Raising a lower bound one Pauli string at a time: one N=N bond of hydrazoic acid with its N2–N3 bond stretched to 1.30 Å

Hydrazoic acid (HN₃, SMILES N=[N+]=[N-], with its heavy atoms numbered from the left), with its N2–N3 bond stretched from 1.12 to 1.30 Å. We keep 4 electrons in 4 atom-centred combinations of RHF/def2-SVP orbitals, and freeze the other 18. They are 1 = sp(N2→N3), 2 = sp(N3→N2), 3 = p(N2), 4 = p(N3).

We keep only the states in which each of the orbital pairs (1, 2) and (3, 4) holds one up and one down electron. Each electron is then a qubit, which is 0 in the first orbital of its pair and 1 in the second. Qubits 1 and 2 are the pairs' up electrons, and 3 and 4 their down electrons. Leaving out states can only raise the energy, so a lower bound for these qubits is not one for the whole active space. In Pauli strings, with rounded coefficients in millihartree and without its constant or any very small terms, H is defined as the average of this sum and its image under the exchange of qubits 1 ↔ 3 and 2 ↔ 4:
−1276 X1 − 451 Z1 − 374 X2 − 290 Z2 − 12 X1X2 + 10 X1Z2 − 19 Y1Y2 + 195 Z1Z2 + 17 X1X3 + 16 X1Z3 + 187 Z1Z3 + 12 X1X4 + 17 X1Z4 − 5 Z1X4 + 276 Z1Z4 + 6 X2X4 − 5 X2Z4 + 167 Z2Z4

E₀ is the lowest eigenvalue of this H. Its energy is linear in the moments, the expectation values of Pauli strings. As H is real, we can take the state to be real, so that strings with an odd number of Y's have moment zero. We also average the state over the exchange, so that a string and its image have the same moment. Minimizing ⟨H⟩ over all values of the moments that meet a chosen set of necessary conditions is a semidefinite program, and gives a lower bound (the moment or sum-of-squares hierarchy, or bootstrap).

The conditions that we impose are:
- Box bounds: every moment is within ±1.
- The square O†O has ⟨O†O⟩ ≥ 0 for every real combination O of the operators in a chosen basis, so that their moment matrix ⟨A†B⟩ is positive semidefinite. The basis can hold 1 and any string on one or two qubits, times i if it has an odd number of Y's. Products follow from X² = Y² = Z² = 1, XY = iZ, YZ = iX and ZX = iY. A moment enters the program when it first appears in H or in a condition, so a larger basis can bring new unknowns. So we test a candidate on the known part of its matrix, leaving out the operators whose products with it are new moments.

This H is small enough to diagonalize, so we do that first. To make a trial state, we take the main kets of the exact lowest state, and optimize and round their amplitudes. This trial state, which we don't normalize, gives an upper bound. Its kets give the qubits in order, with Z = 1 on 0 and Z = −1 on 1.
ψ = 100|0100⟩ + 100|0001⟩ + 90|1100⟩ + 90|0011⟩ + 84|1000⟩ + 84|0010⟩ + 82|0110⟩ + 82|1001⟩ + 75|0000⟩ + 71|1010⟩ + 61|0101⟩ + 56|1110⟩ + 56|1011⟩ + 41|1101⟩ + 41|0111⟩ + 22|1111⟩
Its energy is U ≈ −1764.049. By the gap we mean U minus the lower bound, and by a gain or loss a rise or fall of the lower bound. We also use E₀ to judge our progress and decide when to stop.

We start with these operators in the basis:
Basis: 1, X1, iY1, Z1, X2, iY2, Z2, X3, iY3, Z3, X4, iY4, Z4
The bound is then −1771.35.

At each step we look for single operators or small groups that would rule out the current minimizer, and shortlist them, mainly by cheap estimates that use ψ. We try each candidate by solving again, and keep the one that raises the bound most per operator. Those that we show or work through are picked afterwards: the winner, and a sample that favours large gains and violations. Choices are made before rounding, and ties or very near ties are broken arbitrarily. Gains, losses and computed bounds follow from the rounded gaps, so a very small gain or loss shows as zero. Moments, matrix entries, weights and other diagnostics are each rounded from unrounded values, so they can disagree in the last digits, or show as zero when small. Numbers are computed in floating point unless they are called proved. Proved bounds are rounded outwards, and the windows between them come from the printed numbers. By the minimizer we mean the optimal moments, taken near their analytic centre if they aren't unique.

The dual solution is a certificate: it writes ⟨H⟩ as the bound plus nonnegative terms, such as weighted squares. A term's slack is its value in ψ, so the slacks add up to the gap and show where the bound, or ψ, falls short. In a tight certificate, an operator's square can therefore have a large weight only if the operator nearly annihilates ψ. A certificate's split into squares isn't unique, so squares that we quote in different places can come from different splits. If a square averages to −v at the minimizer, forcing it up to zero should raise the bound by about kv²/2, where k is its stiffness. A new operator often gains more than that, since it allows other squares too. One extra solve gives the stiffness of every square: 1/k = gᵀ(∇²Φ)⁻¹g, where g is the gradient of that average with respect to the independent moments, and Φ = −μ Σ log det is the interior-point solver's barrier, summed over the blocks and scalar inequalities, at the central path's point with μ = gap/200.

Step 1. The gap is 7.30. We try 51 candidates, and show 6.
Terms with most slack, taking at most one from each block: the square of Z2 + Z4 − 0.61 iY2 − 1.39 + … with weight 36 has 3.6.
The off-diagonal moments that lower the minimizer's energy most, relative to ψ, are ⟨X2X4⟩ = 0.63 (0.93 in ψ; coefficient 6 in ⟨H⟩, counting every term with this moment), ⟨X1X4⟩ = 0.77 (0.89 in ψ; coefficient 12 in ⟨H⟩), ⟨X1X3⟩ = 0.88 (0.94 in ψ; coefficient 17 in ⟨H⟩) and ⟨X1X2⟩ = 0.93 (0.88 in ψ; coefficient −12 in ⟨H⟩).
add | lowest eigenvector of the enlarged matrix | eigenvalue −v | eigenvector's square in ψ | k | kv²/2 | gain
iZ1Y3 | 0.6 X1 + 0.5 X3 − 0.1 iZ1Y3 − 0.4 + … | −0.022 | 0.056 | 6600 | 1.6 | 1.51
iX2Y3 | 0.7 iY3 − 0.5 Z3 − 0.3 iX2Y3 − 0.2 Z2 + … | −0.021 | 0.0093 | 22000 | 4.9 | 3.29
X2X4 | 0.5 X2X4 − 0.5 X2 − 0.5 X4 + 0.5 + … | −0.16 | 0.10 | 760 | 10 | 2.78
iX2Y4 | 0.7 iY4 − 0.4 Z4 − 0.4 iX2Y4 − 0.3 Z2 + … | −0.11 | 0.014 | 1300 | 7.9 | 4.71
Y2Y4 | 0.4 X2 + 0.4 X4 + 0.3 Y2Y4 − 0.8 + … | −0.086 | 0.0094 | 2700 | 10 | 4.10
iZ2Y4 | 0.5 X2 + 0.5 X4 − 0.4 iZ2Y4 − 0.3 + … | −0.16 | 0.012 | 670 | 8.6 | 4.26
We keep iX2Y4.

Step 2. The gap is 2.592. We try 51 candidates, and show 6.
Terms with most slack: the square of Z3 + 0.87 Z1 − 0.72 iY3 − 1.37 + … with weight 40 has 1.3.
Off the diagonal, the energy is lowered most by ⟨X1X3⟩ = 0.88 (0.94 in ψ; coefficient 17 in ⟨H⟩), ⟨X1X4⟩ = 0.858 (0.891 in ψ; coefficient 12 in ⟨H⟩) and ⟨X1Z4⟩ = 0.198 (0.209 in ψ; coefficient 17 in ⟨H⟩).
The minimizer has ⟨X2X4⟩ = 0.9358 (0.927 in ψ; coefficient 6 in ⟨H⟩), ⟨Y2Y4⟩ = 0.3379 and ⟨Z2Z4⟩ = −0.2728. For O = Z2 − Z4 + iX2Y4 − iY2X4,
⟨O†O⟩ = 4 − 4⟨Z2Z4⟩ − 4⟨Y2Y4⟩ − 4⟨X2X4⟩ = 4.0000 + 1.0912 − 1.3516 − 3.7432 = −0.0036, against 0.012 in ψ.
Adding iY2X4 would give the enlarged matrix the lowest eigenvalue −0.0073, whose eigenvector's square has stiffness 8800, which suggests a gain of 0.23. It gains 0.157.
Other candidates:
add | eigenvector | −v | in ψ | k | kv²/2 | gain
X1X3 | 0.5 X1X3 − 0.5 X1 − 0.5 X3 + 0.5 + … | −0.041 | 0.011 | 7300 | 6.1 | 1.034
iX1Y3 | 0.7 iY3 − 0.5 Z3 − 0.3 iX1Y3 + 0.4 + … | −0.016 | 0.0032 | 26000 | 3.3 | 1.526
iX1Y4 | 0.5 Z4 − 0.4 iY4 − 0.4 X2 + 0.4 iX1Y4 + … | −0.013 | 0.0082 | 14000 | 1.2 | 1.321
iY2X3 | 0.6 iY2 − 0.4 Z2 − 0.3 iY2X3 + 0.3 + … | −0.0092 | 0.0047 | 21000 | 0.89 | 1.250
iZ2Y4 | 0.8 Z4 − 0.4 iY4 + 0.3 Z2 − 0.1 iZ2Y4 + … | −0.0014 | 0.0046 | 30000 | 0.029 | 0.135
We keep iX1Y3. The new certificate has iX1Y3 in the square of Z1 − 0.96 iY1 + 0.11 iX1Y3 − 0.21 + …, with weight 608.

Step 3. The gap is 1.066. We try 50 candidates, and show 9.
Off the diagonal, the energy is lowered most by ⟨X1X4⟩ = 0.84 (0.89 in ψ; coefficient 12 in ⟨H⟩), ⟨X1Z4⟩ = 0.200 (0.209 in ψ; coefficient 17 in ⟨H⟩), ⟨X1X3⟩ = 0.9342 (0.9373 in ψ; coefficient 17 in ⟨H⟩) and ⟨Y1Y2⟩ = 0.0924 (0.0903 in ψ; coefficient −19 in ⟨H⟩).
add | eigenvector | −v | in ψ | k | kv²/2 | gain
X1X4 | 0.5 X1 − 0.5 X1X4 + 0.5 X4 − 0.5 + … | −0.032 | 0.015 | 900 | 0.46 | 0.203
iX1Y4 | 0.6 iY4 − 0.5 Z4 − 0.3 iX1Y4 − 0.3 X1 + … | −0.015 | 0.0061 | 13000 | 1.5 | 0.575
iY1Z4 | 0.6 X4 + 0.5 X1 − 0.5 X2 − 0.1 iY1Z4 + … | −0.016 | 0.0093 | 13000 | 1.7 | 0.497
iZ1Y4 | 0.5 X4 + 0.5 X1 − 0.4 X2 − 0.1 iZ1Y4 + … | −0.016 | 0.0094 | 13000 | 1.7 | 0.575
X2X3 | 0.5 X3 − 0.5 X2X3 + 0.5 X2 − 0.5 + … | −0.032 | 0.015 | 910 | 0.47 | 0.180
iX2Y3 | 0.7 iY3 − 0.4 Z3 + 0.3 X4 − 0.2 iX2Y3 + … | −0.011 | 0.0054 | 15000 | 0.91 | 0.490
Y2Y3 | 0.5 X2 + 0.5 X3 − 0.5 X4 + 0.1 Y2Y3 + … | −0.015 | 0.0089 | 15000 | 1.7 | 0.499
Z2X4 | 0.6 Z4 − 0.5 iY2 + 0.4 Z2X4 − 0.4 iX2Y4 + … | −0.0092 | 0.0025 | 17000 | 0.72 | 0.375
Z3X4 | 0.7 Z3 − 0.7 iY3 + 0.1 iY4 − 0.08 Z3X4 + … | −0.0012 | 0.0018 | 77000 | 0.055 | 0.060
We keep iX1Y4.

Step 4. The gap is 0.491. We try 40 candidates, and show 10.
add | eigenvector | −v | in ψ | k | kv²/2 | gain
X1Z2 | 0.6 iY2 − 0.6 Z2 − 0.3 iX2Y4 − 0.1 X1Z2 + … | −0.00039 | 0.0016 | 110000 | 0.008 | 0.021
iY1X2 | 0.5 Z4 − 0.4 X4 − 0.4 Z1 + 0.1 iY1X2 + … | −0.0016 | 0.0029 | 49000 | 0.063 | 0.126
iY1Z3 | 0.5 iY3 + 0.3 X4 + 0.3 iX1Y4 − 0.1 iY1Z3 + … | −0.00064 | 0.0028 | 31000 | 0.006 | 0.008
iZ1Y3 | 0.4 iY3 + 0.4 X1 + 0.4 iX1Y4 − 0.1 iZ1Y3 + … | −0.0010 | 0.0033 | 38000 | 0.019 | 0.019
Y1Y4 | 0.5 X4 − 0.5 X2 + 0.4 X1 + 0.1 Y1Y4 + … | −0.0029 | 0.0061 | 15000 | 0.063 | 0.057
Y2Y3 | 0.5 X3 + 0.5 X2 − 0.5 X4 + 0.1 Y2Y3 + … | −0.0075 | 0.0028 | 15000 | 0.42 | 0.190
iY2Z3 | 0.5 X3 + 0.5 X2 − 0.5 X4 − 0.1 iY2Z3 + … | −0.0027 | 0.0059 | 23000 | 0.084 | 0.062
X2Z4 | 0.5 iY4 − 0.5 X2Z4 − 0.5 Z4 + 0.4 iX2Y4 + … | −0.0063 | 0.0012 | 7900 | 0.16 | 0.182
Z2X4 | 0.6 Z4 − 0.5 iY2 + 0.4 Z2X4 − 0.3 iX2Y4 + … | −0.0053 | 0.0014 | 9200 | 0.13 | 0.187
iY3X4 | 0.5 X2 + 0.5 iX2Y4 − 0.4 Z4 − 0.2 iY3X4 + … | −0.0028 | 0.0069 | 33000 | 0.13 | 0.142
We keep Y2Y3.

Step 5. The gap is 0.301. We try 41 candidates, and show 9.
add | eigenvector | −v | in ψ | k | kv²/2 | gain
iY1X2 | 0.6 Z4 − 0.4 X4 − 0.3 iX2Y4 + 0.1 iY1X2 + … | −0.0016 | 0.0041 | 14000 | 0.018 | 0.065
iY1X4 | 0.7 Z4 − 0.4 iX2Y4 − 0.3 X2 + 0.2 iY1X4 + … | −0.0033 | 0.0043 | 4400 | 0.024 | 0.131
iX2Y3 | 0.6 iX2Y4 − 0.5 Z4 − 0.3 iX2Y3 + 0.3 X2 + … | −0.0069 | 0.0042 | 1100 | 0.026 | 0.081
iY2Z3 | 0.5 Y2Y3 + 0.5 iY2Z3 − 0.4 Z4 + 0.4 iX2Y4 + … | −0.014 | 0.0077 | 160 | 0.016 | 0.029
X2Z4 | 0.5 X2Z4 + 0.5 Z4 − 0.4 iY4 − 0.4 iX2Y4 + … | −0.0043 | 0.0025 | 6500 | 0.060 | 0.101
iY2Z4, iZ2Y4 | 0.5 iZ2Y4 − 0.5 iY2Z4 − 0.4 iY1 + 0.4 iY3 + … | −0.028 | 0.0047 | 58 | 0.023 | 0.099
Z2X4 | 0.6 Z4 − 0.5 iY2 + 0.4 Z2X4 − 0.3 iX2Y4 + … | −0.0034 | 0.0022 | 9300 | 0.054 | 0.110
iX3Y4 | 0.5 X3 − 0.4 X2 − 0.4 iX2Y4 + 0.2 iX3Y4 + … | −0.00068 | 0.0033 | 6200 | 0.001 | 0.006
iY3X4 | 0.6 X2 + 0.5 iX2Y4 − 0.5 Z4 − 0.2 iY3X4 + … | −0.0032 | 0.0056 | 2600 | 0.013 | 0.075
We keep iY1X4.

Step 6. The gap is 0.170. We try 37 candidates, and show 9.
Terms with most slack: the square of Z1 − 0.99 iY1 − 0.95 Z2 + 0.9 iY2 + … with weight 63 has 0.073.
add | eigenvector | −v | in ψ | k | kv²/2 | gain
iY1Z2 | 0.5 X4 − 0.5 X2 − 0.4 iY2 + 0.04 iY1Z2 + … | −0.00077 | 0.00074 | 180000 | 0.053 | 0.048
iY1Z2, X2X4 | 0.5 X2X4 + 0.4 X2 − 0.4 X4 − 0.5 + … | −0.0023 | 0.00036 | 9400 | 0.025 | 0.071
Y1Y4 | 0.6 Z2 − 0.5 iY2 + 0.3 Z1 − 0.04 Y1Y4 + … | −0.00021 | 0.00036 | 320000 | 0.007 | 0.019
X2X4 | 0.4 iY4 − 0.4 Z2 − 0.4 X2X4 + 0.5 + … | −0.0010 | 0.00068 | 9500 | 0.005 | 0.036
X2Z4 | 0.5 Z4 − 0.5 iY4 + 0.4 X2Z4 − 0.3 iX2Y4 + … | −0.0024 | 0.00039 | 22000 | 0.063 | 0.083
iY2Z4 | 0.5 iY1 − 0.5 Z1 + 0.2 iY2Z4 + 0.4 + … | −0.0013 | 0.00030 | 680 | 0.001 | 0.038
iY2Z4, iZ2Y4 | 0.4 iY1 − 0.4 iY3 + 0.4 iY2Z4 − 0.4 iZ2Y4 + … | −0.0040 | 0.00081 | 48 | <0.001 | 0.058
Z2X4 | 0.5 Z4 − 0.5 iY2 + 0.4 Z2X4 − 0.4 iY4 + … | −0.0017 | 0.00054 | 28000 | 0.040 | 0.072
Y3Y4 | 0.6 iY2 − 0.4 Z2 − 0.4 X4 − 0.03 Y3Y4 + … | −0.00045 | 0.00084 | 26000 | 0.003 | 0.007
We keep X2Z4.

With 6 operators added, the bound is −1764.136 and the gap is 0.087. We stop here, because little is left to gain in this way.

Putting every allowed operator into the basis would leave a gap of 0.026.

To see which of the first 5 choices still matter, we take each out of the final basis in turn:
operators | gain when added | loss if removed now
iX2Y4 | 4.71 | 0.301
iX1Y3 | 1.526 | 0.964
iX1Y4 | 0.575 | 0.186
Y2Y3 | 0.190 | 0.124
iY1X4 | 0.131 | 0.113

The sum-of-squares certificate for the conditions that we chose, rounded to rational numbers and verified in exact arithmetic, proves E₀ ≥ −1764.137. These are some of its main squares:
weight | operator | slack
611 | Z1 − 0.97 iY1 + 0.19 Z4 − 0.24 + … | 0.043
139 | iY4 − 0.91 Z4 − 0.41 Z2 + 0.22 + … | 0.022
38 | Z2 − 0.96 iY2 + 0.37 Z3 − 0.37 + … | 0.010
21 | iY3 − 0.76 Z3 − 0.5 X3 + 0.56 + … | 0.007
4.2 | X3 + 0.59 Z4 − 0.54 iX1Y4 − 0.6 + … | 0.005
To see why Z1 and iY1 go together, note that Z1|1100⟩ = iY1|0100⟩. These kets have amplitudes 90 and 100 in ψ, so they cancel in Z1 − 0.9 iY1. Its square averages to 0.077 in ψ, against 1.0 for Z1 alone.
Note that iY4|0010⟩ = Z4|0011⟩. These kets have amplitudes 84 and 90 in ψ, so they cancel in iY4 − 0.93 Z4. Its square averages to 0.17 in ψ, against 1.0 for iY4 alone.
Note that Z2|1000⟩ = iY2|1100⟩. These kets have amplitudes 84 and 90 in ψ, so they cancel in Z2 − 0.93 iY2. Its square averages to 0.17 in ψ, against 1.0 for Z2 alone.

With the trial state, we have proved −1764.137 ≤ E₀ ≤ −1764.048, a window of 0.089. Our earlier diagonalization gave E₀ ≈ −1764.075, so the lower bound is off by 0.062 and the upper by 0.027.